Size consistency of a 2-RDM bound: two S–O σ bonds of sulfurous acid with its S–O3 bond stretched to 1.85 Å, far from a copy

A. Sulfurous acid (H₂O₃S, SMILES OS(=O)O, with its heavy atoms numbered from the left), with its S–O3 bond stretched from 1.44 to 1.85 Å. Bond lengths in Å: O1–S, S–O4 1.66. We keep 4 electrons in 4 localized RHF/6-31G orbitals, and freeze the other 38. Filled in the mean field: 1 = σ(O1–S), 2 = σ(S–O4). Empty: 3 = σ*(O1–S), 4 = σ*(S–O4).

B is a copy of A, with orbitals 5, 6, 7 and 8.

H = Σ h_pq E_pq + ½ Σ (pq|rs)(E_pq E_rs − δ_qr E_ps), where E_pq = a_p†a_q + b_p†b_q, and a and b annihilate up and down electrons. Our bounds are for this finite model, defined by these rounded integrals, with h_pq = h_qp, (pq|rs) = (qp|rs) = (rs|pq) and all others zero. All energies are in millihartree.
h11 = −2233, h22 = −2233, h33 = −1425, h44 = −1425, h55 = −2233, h66 = −2233, h77 = −1425, h88 = −1425, h12 = −73, h13 = 4, h14 = −32, h23 = 32, h24 = −4, h34 = 49, h56 = −73, h57 = 4, h58 = −32, h67 = 32, h68 = −4, h78 = 49
(11|11) = 686, (11|22) = 317, (11|33) = 549, (11|44) = 346, (22|22) = 686, (22|33) = 346, (22|44) = 549, (33|33) = 499, (33|44) = 369, (44|44) = 499, (55|55) = 686, (55|66) = 317, (55|77) = 549, (55|88) = 346, (66|66) = 686, (66|77) = 346, (66|88) = 549, (77|77) = 499, (77|88) = 369, (88|88) = 499
(12|12) = 7, (13|13) = 150, (14|14) = 11, (23|23) = 11, (24|24) = 150, (34|34) = 21, (56|56) = 7, (57|57) = 150, (58|58) = 11, (67|67) = 11, (68|68) = 150, (78|78) = 21
(11|12) = 6, (11|13) = 108, (11|14) = −4, (11|23) = −22, (11|24) = 60, (11|34) = −21, (22|12) = 6, (22|13) = −60, (22|14) = 22, (22|23) = 4, (22|24) = −108, (22|34) = −21, (33|12) = 4, (33|13) = 47, (33|14) = −3, (33|23) = −12, (33|24) = 56, (33|34) = −9, (44|12) = 4, (44|13) = −56, (44|14) = 12, (44|23) = 3, (44|24) = −47, (44|34) = −9, (55|56) = 6, (55|57) = 108, (55|58) = −4, (55|67) = −22, (55|68) = 60, (55|78) = −21, (66|56) = 6, (66|57) = −60, (66|58) = 22, (66|67) = 4, (66|68) = −108, (66|78) = −21, (77|56) = 4, (77|57) = 47, (77|58) = −3, (77|67) = −12, (77|68) = 56, (77|78) = −9, (88|56) = 4, (88|57) = −56, (88|58) = 12, (88|67) = 3, (88|68) = −47, (88|78) = −9
(12|13) = −8, (12|14) = 7, (12|23) = −7, (12|24) = 8, (12|34) = −9, (13|14) = −10, (13|23) = −5, (13|24) = −19, (13|34) = −8, (14|23) = −7, (14|24) = −5, (14|34) = −12, (23|24) = −10, (23|34) = 12, (24|34) = 8, (56|57) = −8, (56|58) = 7, (56|67) = −7, (56|68) = 8, (56|78) = −9, (57|58) = −10, (57|67) = −5, (57|68) = −19, (57|78) = −8, (58|67) = −7, (58|68) = −5, (58|78) = −12, (67|68) = −10, (67|78) = 12, (68|78) = 8

A and B are so far apart that they don't interact, but we treat them as one system, with one electron removed, so N = 7. Does the error of a lower bound add over the two, and how cheaply can we bound the energy E of the lowest doublet to within 0.5, using no density matrix that covers a whole molecule? The variational 2-RDM (two-electron reduced density matrix) lower bound, or bootstrap, is a semidefinite program. Its unknowns are the one- and two-body moments (expectation values), and it minimizes ⟨H⟩ under conditions that the true state meets. The moments that it finds, the minimizer, need not be those of any state. They can be taken real, and averaged over spin rotations, the changes of orbitals' signs that leave H unchanged and a common phase of A's orbitals. For an open shell, averaging over rotations makes the program smaller but the bound weaker. We start with the sum rules ⟨N⟩ = 7, ⟨E_pq N⟩ = 7⟨E_pq⟩ and ⟨S²⟩ = ¾, and with ⟨O†O⟩ ≥ 0 for every O that removes two electrons (the P condition), adds two (Q) or moves one (G). At each step we try further conditions, going on to larger ones, up to a limit, if none gains much. We shortlist them by their results, and from that list keep the cheapest that meets the target, or else the cheapest that gains at least two thirds as much as the best.

For orbital 1, say, α1 = a1†a1, β1 = b1†b1, α1′ = 1 − α1, n1 = E11, m1 = 2 − n1, S1 is its spin, and z1, s1 and d1 project on zero, single and double occupation. A configuration lists the number of electrons in each orbital. The upper bound comes from a trial state, here an equal mixture of the two degenerate lowest doublet eigenvectors, at −11821.18. Its main configurations, with their weights rounded down, are 22002100 23.6%, 22001200 23.6%, 21002200 23.6%, 12002200 23.6%, 02102200 0.39%, 20012200 0.39%. Numbers are computed in floating point unless they are called proved. Proved bounds are rounded outwards. Unproved energies and gains can be off by 1 in their last digit, as we round them so that they add up. Working uses the printed numbers, an expectation value given without working uses the unrounded moments, and a 0 may be a small number rounded.

The best way to share the electrons is A with 3 electrons and spin ½, at −5484.927, and B with 4 electrons and spin 0, at −6336.257, or the reverse. On each alone, P, Q and G leave gaps of 2.35 and 0.46, which add up to 2.81. H has no terms that link A and B, so equally good minimizers can differ in the moments that do, and a difference or violation there may cost no energy.

Step 1. P, Q and G give −11870.12, which leaves a gap of 48.94. We show a few of the moments, rounded, in units of 10⁻⁴. We mostly pick ones that differ a lot from the trial state's, or that a test below depends on.
moment | meaning | trial state | minimizer
m1m5 | holes in σ(O1–S) of A times holes in σ(O1–S) of B | 102 | 797
m1m6 | holes in σ(O1–S) of A times holes in σ(S–O4) of B | 102 | 797
m5n7 | holes in σ(O1–S) of B times electrons in σ*(O1–S) of B | 389 | 716
m5n8 | holes in σ(O1–S) of B times electrons in σ*(S–O4) of B | 80 | 710
m6n7 | holes in σ(S–O4) of B times electrons in σ*(O1–S) of B | 80 | 710
E31² | a pair from σ(O1–S) of A to σ*(O1–S) of A | −1426 | −2021
E42² | a pair from σ(S–O4) of A to σ*(S–O4) of A | −1426 | −2021
Against the trial state, the minimizer changes the terms of H that move no electrons by −4.6. Among the others, it saves most on moving a pair from σ(O1–S) of A to σ*(O1–S) of A (−8.9), then a pair from σ(S–O4) of A to σ*(S–O4) of A (−8.9), then a pair from σ(O1–S) of B to σ*(O1–S) of B (−8.9).

From the trial state to the minimizer, A's mean number of electrons goes 3.5000 → 3.5000, its variance 0.2500 → 0.0757 and its squared spin 0.3750 → 0.3464. A's energy changes by −24.47, and B's by −24.47.

At each step we separately build a bound on each molecule's own energy, and may reserve a numbered test for one of them, even if other kinds of test promise more. To find the other numbered tests, we scan thousands of simple inequalities at the minimizer, and pick a few that it breaks, favouring short ones with a large estimated gain. For contrast, we sometimes add one that it meets.

(1) Let T = S2 + S3 + S4, the spin of σ(S–O4) of A, σ*(O1–S) of A and σ*(S–O4) of A, and X = s2 − s3 − s4. If just 2 is singly occupied, X = 1 and a spin is left over, so T² ≥ ¾. Otherwise X ≤ 0. So T² ≥ ¾X.
⟨T² − ¾X⟩ = ⟨(3/2) s3 + (3/2) s4 + 2 S2·S3 + 2 S2·S4 + 2 S3·S4⟩ = (3/2)(53) + (3/2)(53) + 2(−29) + 2(−28) + 2(6) = 57, so it holds. The trial state gives 158.

(2) An odd number of electrons in σ(S–O4) of B, σ*(O1–S) of B and σ*(S–O4) of B leaves a net spin. With Y = 2 m5 + m6 − n7 − n8 − 1 and T = S6 − S7 − S8, Y + 2Tz is odd, so its square is at least 1, and averaging over rotations gives 3Y² + 4T² ≥ 3.
⟨Y²⟩ = ⟨1 − m6 + 3 n7 + 3 n8 + 8 z5 + 2 z6 + 2 d7 + 2 d8 + 4 m5m6 − 4 m5n7 − 4 m5n8 − 2 m6n7 − 2 m6n8 + 2 n7n8⟩ = 10000 − 2877 + 3(377) + 3(377) + 8(190) + 2(190) + 2(162) + 2(162) + 4(174) − 4(716) − 4(710) − 2(710) − 2(716) + 2(350) = 4773
⟨T²⟩ = ⟨¾ s6 + ¾ s7 + ¾ s8 − 2 S6·S7 − 2 S6·S8 + 2 S7·S8⟩ = ¾(2496) + ¾(53) + ¾(53) − 2(−29) − 2(−28) + 2(6) = 2077.5
⟨3Y² + 4T² − 3⟩ = 3(4773) + 4(2077.5) − 30000 = −7371, which is impossible. The trial state gives 1241. Mixing in 7371/8612 ≈ 86% of the trial state would repair it, so alone it can close at most that much of the gap.

(3) Let F be the part of H on molecule B.
Diagonalizing it for each number of electrons and spin that can occur there, and rounding down to eighths, shows that F is at least: (0, 0) 0, (1, ½) −2307.625, (2, 0) −4194, (2, 1) −4162.625, (3, ½) −5485, (3, 3/2) −4887.625, (4, 0) −6336.375, (4, 1) −5771.625, (4, 2) −5190, (5, ½) −6141.125, (5, 3/2) −5581.125, (6, 0) −5532.125, (6, 1) −5550.625, (7, ½) −4517, (8, 0) −3058.
With X = n5 + n6 + n7 + n8 − 4, it follows that F ≥ L = −6336.375 − 851 X. This is a subsystem constraint.
As plain numbers, the minimizer has ⟨F⟩ = −5935.06 and ⟨X⟩ = −0.5, so ⟨F − L⟩ = −5935.06 + 6336.375 + 851(−0.5) = −24.185, which is impossible. The trial state gives 0.28.

Erdahl's T1 condition is ⟨O†O + OO†⟩ ≥ 0 for any sum O of products of three annihilators. The three-body terms cancel. T2 is like T1, but for products of a creator followed by two annihilators. Braces limit O to some orbitals. Three sets in braces give the orbitals for each of O's three factors. Doublet or quartet limits O to that spin.
A condition's cost is its number of Lagrange multipliers: one for an equation or inequality, and r(r + 1)/2 for each spin block with r rows, which makes 6304 for P, Q and G. Its least eigenvalue is that of its matrix at the current minimizer, in the moments' units, with a row for each distinct product of operators. Its gain is the rise in the bound when we add it and solve again.
We usually include T1 or T2 on one whole molecule, drawn at random. To search for good orbitals for another condition, we estimate the gains of many choices, solve with up to three of the most promising, and list the best. Other candidates may just take the orbitals of a numbered test. In all we solve with 13 conditions, and list 8.
condition | cost | least eigenvalue | gain
(3) alone | 1 | – | 24.17
(2) alone | 1 | – | 10.66
T1 on {1,2,3,4} | 220 | −202 | 25.36
quartet T2 on {2,4,7,8}†{1,3,4}{2,3,4} | 300 | −118 | 1.20
quartet T2 on {5,6,7,8} | 300 | −92 | 1.93
T2 on {1,3,4} | 423 | −75 | 1.21
T1 on {1,5}{2,5,6}{3,7,8} | 681 | −202 | 17.68
T2 on {5,6,7,8} | 2380 | −131 | 4.01
We keep (3) alone, and the gap falls to 24.77.

Step 2. The unit is now 10⁻³.
moment | meaning | trial state | minimizer
n7 | electrons in σ*(O1–S) of B | 21 | 67
n8 | electrons in σ*(S–O4) of B | 21 | 67
m1n4 | holes in σ(O1–S) of A times electrons in σ*(S–O4) of A | 8 | 71
m2n3 | holes in σ(S–O4) of A times electrons in σ*(O1–S) of A | 8 | 71
E75² | a pair from σ(O1–S) of B to σ*(O1–S) of B | −143 | −247

A's mean number of electrons goes 3.5000 → 3.4936, its variance 0.2500 → 0.0752 and its squared spin 0.3750 → 0.3493. A's energy changes by −19.05, and B's by −5.72.

(4) X = m1 + m2 − n3 − n4, or 4 less the electrons in molecule A, takes integer values, so X² ≥ X.
⟨X⟩ = ⟨m1 + m2 − n3 − n4⟩ = 291 + 291 − 38 − 38 = 506
⟨X²⟩ = ⟨m1 + m2 + n3 + n4 + 2 z1 + 2 z2 + 2 d3 + 2 d4 + 2 m1m2 − 2 m1n3 − 2 m1n4 − 2 m2n3 − 2 m2n4 + 2 n3n4⟩ = 291 + 291 + 38 + 38 + 2(19) + 2(19) + 2(16) + 2(16) + 2(18) − 2(71) − 2(71) − 2(71) − 2(71) + 2(33) = 332
⟨½X(X − 1)⟩ = ½(332) − ½(506) = −87, which is impossible. The trial state gives 0.

(5) An odd number of electrons in σ(S–O4) of A, σ*(O1–S) of A and σ*(S–O4) of A leaves a net spin. With Y = 2 m1 + m2 − n3 − n4 − 1 and T = S2 + S3 − S4, Y + 2Tz is odd, so 3Y² + 4T² ≥ 3.
⟨Y²⟩ = ⟨1 − m2 + 3 n3 + 3 n4 + 8 z1 + 2 z2 + 2 d3 + 2 d4 + 4 m1m2 − 4 m1n3 − 4 m1n4 − 2 m2n3 − 2 m2n4 + 2 n3n4⟩ = 1000 − 291 + 3(38) + 3(38) + 8(19) + 2(19) + 2(16) + 2(16) + 4(18) − 4(71) − 4(71) − 2(71) − 2(71) + 2(33) = 477
⟨T²⟩ = ⟨¾ s2 + ¾ s3 + ¾ s4 + 2 S2·S3 − 2 S2·S4 − 2 S3·S4⟩ = ¾(253) + ¾(5) + ¾(5) + 2(−3) − 2(−3) − 2(0) ≈ 197
⟨3Y² + 4T² − 3⟩ = 3(477) + 4(197) − 3000 = −781, which is impossible. The trial state gives 116.

A triangle inequality says that the probabilities of an occupation pattern on three spin orbitals and of its opposite have a nonnegative sum.
We solve with 12 conditions, and list 8.
condition | cost | least eigenvalue | gain
(4) alone | 1 | – | 19.28
(5) alone | 1 | – | 8.53
T2 on {1,3} | 39 | −2.5 | 0.17
T2 on {2,4}†{3,4}{2,3,4} | 157 | −6.1 | 0.73
quartet T2 on {2,3,4}†{1,3,4}{2,3,4} | 171 | −8.1 | 1.33
T1 on {1,2,3,4} | 220 | −20 | 17.06
all triangle inequalities | 1120 | −17 | 7.39
T2 on {1,2,3,4} | 2380 | −13 | 3.80
We keep (4) alone, and the gap falls to 5.49.

Step 3. The unit is now 10⁻⁴.
moment | meaning | trial state | minimizer
m5 | holes in σ(O1–S) of B | 2709 | 1262
m6 | holes in σ(S–O4) of B | 2709 | 1262
m1n4 | holes in σ(O1–S) of A times electrons in σ*(S–O4) of A | 80 | 184
m2n3 | holes in σ(S–O4) of A times electrons in σ*(O1–S) of A | 80 | 184
E21 | an electron from σ(O1–S) of A to σ(S–O4) of A | 2418 | 3945

A's mean number of electrons goes 3.5000 → 3.1948, its variance 0.2500 → 0.1569 and its squared spin 0.3750 → 0.5698. A's energy changes by +254.49, and B's by −259.98.

(6) An odd number of electrons in molecule A leaves a net spin. With Y = m1 + m2 − n3 − n4 − 1 and T = S1 + S2 + S3 + S4, Y + 2Tz is odd, so 3Y² + 4T² ≥ 3.
⟨Y²⟩ = ⟨1 − m1 − m2 + 3 n3 + 3 n4 + 2 z1 + 2 z2 + 2 d3 + 2 d4 + 2 m1m2 − 2 m1n3 − 2 m1n4 − 2 m2n3 − 2 m2n4 + 2 n3n4⟩ = 10000 − 4276 − 4276 + 3(250) + 3(250) + 2(126) + 2(126) + 2(87) + 2(87) + 2(264) − 2(459) − 2(184) − 2(184) − 2(459) + 2(98) = 1952
⟨T²⟩ = ⟨¾ s1 + ¾ s2 + ¾ s3 + ¾ s4 + 2 S1·S2 + 2 S1·S3 + 2 S1·S4 + 2 S2·S3 + 2 S2·S4 + 2 S3·S4⟩ = ¾(4024) + ¾(4024) + ¾(76) + ¾(76) + 2(−62) + 2(−29) + 2(−46) + 2(−46) + 2(−29) + 2(−15) = 5696
⟨3Y² + 4T² − 3⟩ = 3(1952) + 4(5696) − 30000 = −1360, which is impossible. The trial state gives 0.

We solve with 11 conditions, and list 7.
condition | cost | least eigenvalue | gain
(6) alone | 1 | – | 0.60
quartet T2 on {1,2,3,4}†{1,4}{2,4} | 78 | −84 | 0.95
T1 on {1,2,3,4} | 220 | −76 | 2.52
quartet T2 on {1,2,3,4} | 300 | −103 | 1.79
T2 on {1,2}†{1,2}{1,3,4} | 308 | −80 | 0.50
T2 on {1,2,4} | 423 | −73 | 0.71
T2 on {1,2,3,4} | 2380 | −103 | 3.17
We keep T1 on {1,2,3,4}, and the gap falls to 2.97.

Step 4.
moment | meaning | trial state | minimizer
d4 | σ*(S–O4) of A doubly occupied | 69 | 85
m1 | holes in σ(O1–S) of A | 2709 | 3088
m2 | holes in σ(S–O4) of A | 2709 | 3088
E75² | a pair from σ(O1–S) of B to σ*(O1–S) of B | −1426 | −1923
E12E43 | electrons from σ(S–O4) of A to σ(O1–S) of A and from σ*(O1–S) of A to σ*(S–O4) of A | 43 | 99
Against the trial state, the minimizer changes the terms of H that move no electrons by +19.08. Among the others, it saves most on moving a pair from σ(O1–S) of B to σ*(O1–S) of B (−7.46), then a pair from σ(S–O4) of B to σ*(S–O4) of B (−7.42), then an electron from σ(O1–S) of A to σ(S–O4) of A (−3.85).

A's mean number of electrons goes 3.5000 → 3.4267, its variance 0.2500 → 0.2446 and its squared spin 0.3750 → 0.4211. A's energy changes by +59.72, and B's by −62.69.

(7) This tests the amplitude for moving an electron from σ(S–O4) of A to σ*(S–O4) of A with the T2 operators u = b4†a2a4, v = b3†a1a4 and w = b2†a2a4, writing (u,v) for ⟨u†v + vu†⟩.
(u,u) = ⟨α2α4β4′ + α2′α4′β4⟩ = ⟨½ n4 − d4 + ⅔ S2·S4⟩ = ½(221) − 85 + ⅔(−20) ≈ 12.2
(v,v) = ⟨α1β3′α4 + α1′β3α4′⟩ = ⟨½ n4 + ¼ m1n3 − ¼ m1n4 − ¼ n3n4 + ⅓ S1·S3 + ⅓ S1·S4 + ⅓ S3·S4⟩ = ½(221) + ¼(414) − ¼(191) − ¼(20) + ⅓(−20) + ⅓(−11) + ⅓(−13) ≈ 147
(w,w) = ⟨α2β2′α4 + α2′β2α4′⟩ = ⟨½ m2 − z2 + ⅔ S2·S4⟩ = ½(3088) − 123 + ⅔(−20) ≈ 1408
(u,v) = ⟨−a1†b4†b3a2⟩ = ⟨−⅓ E12E43 − ⅙ E42E13⟩ = −⅓(99) − ⅙(26) ≈ −37
(u,w) = ⟨b4†b2α2′ − b4†b2α4⟩ = ⟨−½ E42n4 + ½ E42m2⟩ = −½(−24) + ½(−379) = −177.5
(v,w) = ⟨−a2†b3†b2a1⟩ = ⟨⅙ E31m2 − ⅓ E32E21⟩ = ⅙(−343) − ⅓(−379) ≈ 69
For O = 9u + 2v + w, (O,O) = 81(12.2) + 4(147) + 1408 + 36(−37) + 18(−177.5) + 4(69) ≈ −1267, which is impossible. The trial state gives 573.

We solve with 10 conditions, and list 7.
condition | cost | least eigenvalue | gain
(7) with any coefficients | 6 | −16 | 0.20
quartet T2 on {1,2,4} | 45 | −15 | 0.25
T1 on {5,6,7,8} | 220 | −28 | 0.00
quartet T2 on {1,2,3,4} | 300 | −25 | 0.96
T2 on {1,2,4} | 423 | −15 | 0.29
all triangle inequalities | 1120 | −2.5 | 0.00
T2 on {5,6,7,8} | 2380 | −33 | 0.00
We keep quartet T2 on {1,2,3,4}, and the gap falls to 2.01.

Step 5.
moment | meaning | trial state | minimizer
m1 | holes in σ(O1–S) of A | 2709 | 3228
m2 | holes in σ(S–O4) of A | 2709 | 3228
E21 | an electron from σ(O1–S) of A to σ(S–O4) of A | 2418 | 2888
E75² | a pair from σ(O1–S) of B to σ*(O1–S) of B | −1426 | −1951
E31m1 | an electron from σ(O1–S) of A to σ*(O1–S) of A, times holes in σ(O1–S) of A | 356 | 413

A's mean number of electrons goes 3.5000 → 3.3986, its variance 0.2500 → 0.2397 and its squared spin 0.3750 → 0.4515. A's energy changes by +84.5604, and B's by −86.5753.

(8) Let F be the part of H on molecule A.
Diagonalizing it for each number of electrons and spin that can occur there shows that F is at least: (0, 0) 0, (1, ½) −2307.625, (2, 0) −4194, (2, 1) −4162.625, (3, ½) −5485, (3, 3/2) −4887.625, (4, 0) −6336.375, (4, 1) −5771.625, (4, 2) −5190, (5, ½) −6141.125, (5, 3/2) −5581.125, (6, 0) −5532.125, (6, 1) −5550.625, (7, ½) −4517, (8, 0) −3058.
With X = n1 + n2 + n3 + n4 − 3 and T = S1 + S2 + S3 + S4, it follows that F ≥ L = −5628.625 − 896 X + 188 X² + 191 T².
As plain numbers, the minimizer has ⟨F⟩ = −5826.03, ⟨X⟩ = 0.3986, ⟨X²⟩ = 0.3986 and ⟨T²⟩ = 0.4515, so ⟨F − L⟩ = −5826.03 + 5628.625 + 896(0.3986) − 188(0.3986) − 191(0.4515) ≈ −1.43, which is impossible. The trial state gives 0.41. So alone it can close at most 1.43/1.84 ≈ 78% of the gap.

We can ask that a few orbitals have a positive reduced density matrix, with only the electron numbers and spins that the other orbitals can complete. Its higher moments are new unknowns, shared with any other condition on those orbitals. A density matrix has a row for each allowed state. Higher moments are chosen to make the least eigenvalue as large as possible, even where kept conditions share them.
We solve with 18 conditions, and list 12. From a long list like this one we also drop some at random, but never the best of all.
condition | cost | least eigenvalue | gain
(8) alone | 1 | – | 0.21
T2 on {5,7} | 39 | −8.2 | 0.00
T1 on {5,6}{5,7,8}{6,7,8} | 181 | −26 | 0.00
quartet T2 on {5,6,7,8} | 300 | −32 | 0.00
density matrices of {1,2,3}, {1,2,4}, {5,6,7} and {5,6,8} | 420 | −2.3 | 1.06
T2 on {1,2,3} | 423 | −3.4 | 0.01
T2 on {1,2,4} | 423 | −3.4 | 0.01
doublet T1 on {5,6}{7,8}{1,2,5,6,7,8} | 528 | −27 | 0.00
T2 on {1,2,3,4}†{1,3}{1,2,3} | 606 | −6.2 | 0.07
T1 on {1,5,6,7,8} | 875 | −26 | 0.00
quartet T2 on {3,4,5,6,7,8}†{3,6,7,8}{5,6,7,8} | 1830 | −32 | 0.00
T2 on {1,2,3,4} | 2380 | −13 | 0.64
The last addition has cut the gain of T2 on {1,2,4} from 0.29 to 0.01. We keep the density matrices of {1,2,3}, {1,2,4}, {5,6,7} and {5,6,8}, and the gap falls to 0.95.

Step 6.
moment | meaning | trial state | minimizer
m1 | holes in σ(O1–S) of A | 2709 | 2149
m5 | holes in σ(O1–S) of B | 2709 | 3309
m6 | holes in σ(S–O4) of B | 2709 | 3309
E65 | an electron from σ(O1–S) of B to σ(S–O4) of B | 2418 | 2970
E75 | an electron from σ(O1–S) of B to σ*(O1–S) of B | −4 | 0

A's mean number of electrons goes 3.5000 → 3.6129, its variance 0.2500 → 0.2373 and its squared spin 0.3750 → 0.2896. A's energy changes by −96.72, and B's by +95.77.

T2′ extends T2 by letting each of its two squares add its own single annihilators, on any of the same orbitals, to O.
We solve with 24 conditions, and list 12.
condition | cost | least eigenvalue | gain
T1 on {5}{6}{7,8} | 13 | −26 | 0.00
doublet T1 on {5,6,7,8} | 210 | −22 | 0.00
quartet T2 on {5,6,7,8} | 300 | −14 | 0.00
T2 on {5,7,8} | 423 | −4.8 | 0.00
density matrix of {4,6,7,8} | 944 | −0.29 | 0.00
quartet T2 on {5,6,7,8}†{3,5,6,7,8}{4,5,6,7,8} | 1830 | −14 | 0.00
T2 on {5,6,7,8} | 2380 | −14 | 0.00
T1 on {1,2,5,6,7,8} | 2695 | −30 | 0.00
T2′ on {5,6,7,8} | 2928 | −40 | 0.11
T1 on {1,2,4,5,6,7,8} | 6958 | −30 | 0.00
quartet T2 on {2,5,6,7,8}†{1,3,4,5,6,7,8}{2,3,4,5,6,7,8} | 9870 | −14 | 0.00
T2 on {2,5,6,7,8}†{3,4,5,6,7,8}{2,3,4,5,6,7,8} | 34485 | −14 | 0.00
We keep T2′ on {5,6,7,8}, and the gap falls to 0.84.

We stop here, at our limit of six steps.

In place of our additions, the density matrices of {1,2,3,4} and {5,6,7,8} would treat each molecule exactly, cost 1888 and leave 0.00. Since H conserves A's number of electrons, we could also fix it with further sum rules, and take the least of the bounds for all possible numbers. For those nearest the trial state's, P, Q and G alone then give −10335.76 for 2, −11825.05 for 3, −11825.05 for 4 and −10335.76 for 5.

Our six additions cost 3870, and fall short of the target. Leaving out each addition in turn would lose 0.00, 1.63, 0.35, 0.03, 1.17 and 0.11. For comparison, P, Q and G would leave 13.69 with all of T1 at a cost of 15792, or 32.64 with all of T2′ at a cost of 164856.

For the member of the multiplet with Sz = S, which S₊ annihilates, instead of the average over rotations, P, Q and G alone would cost 18200 and leave an energy gap of 25.78.

For the conditions that we kept, the Lagrange multipliers write H as a constant plus terms with nonnegative expectation values (a sum-of-squares certificate, too long to print). Rounding them and the trial state, checking in exact arithmetic and rounding the result outwards proves −11822.02 ≤ E ≤ −11821.18.
Evaluating the certificate in the trial state shows where the remaining gap is, rounded so as to add up: 0.09 in P, 0.02 in Q, 0.32 in G, 0.10 in T1 on {1,2,3,4}, 0.02 in quartet T2 on {1,2,3,4}, 0.19 in the density matrices of {1,2,3}, {1,2,4}, {5,6,7} and {5,6,8} and 0.10 in T2′ on {5,6,7,8}. The other conditions have under 0.01 each.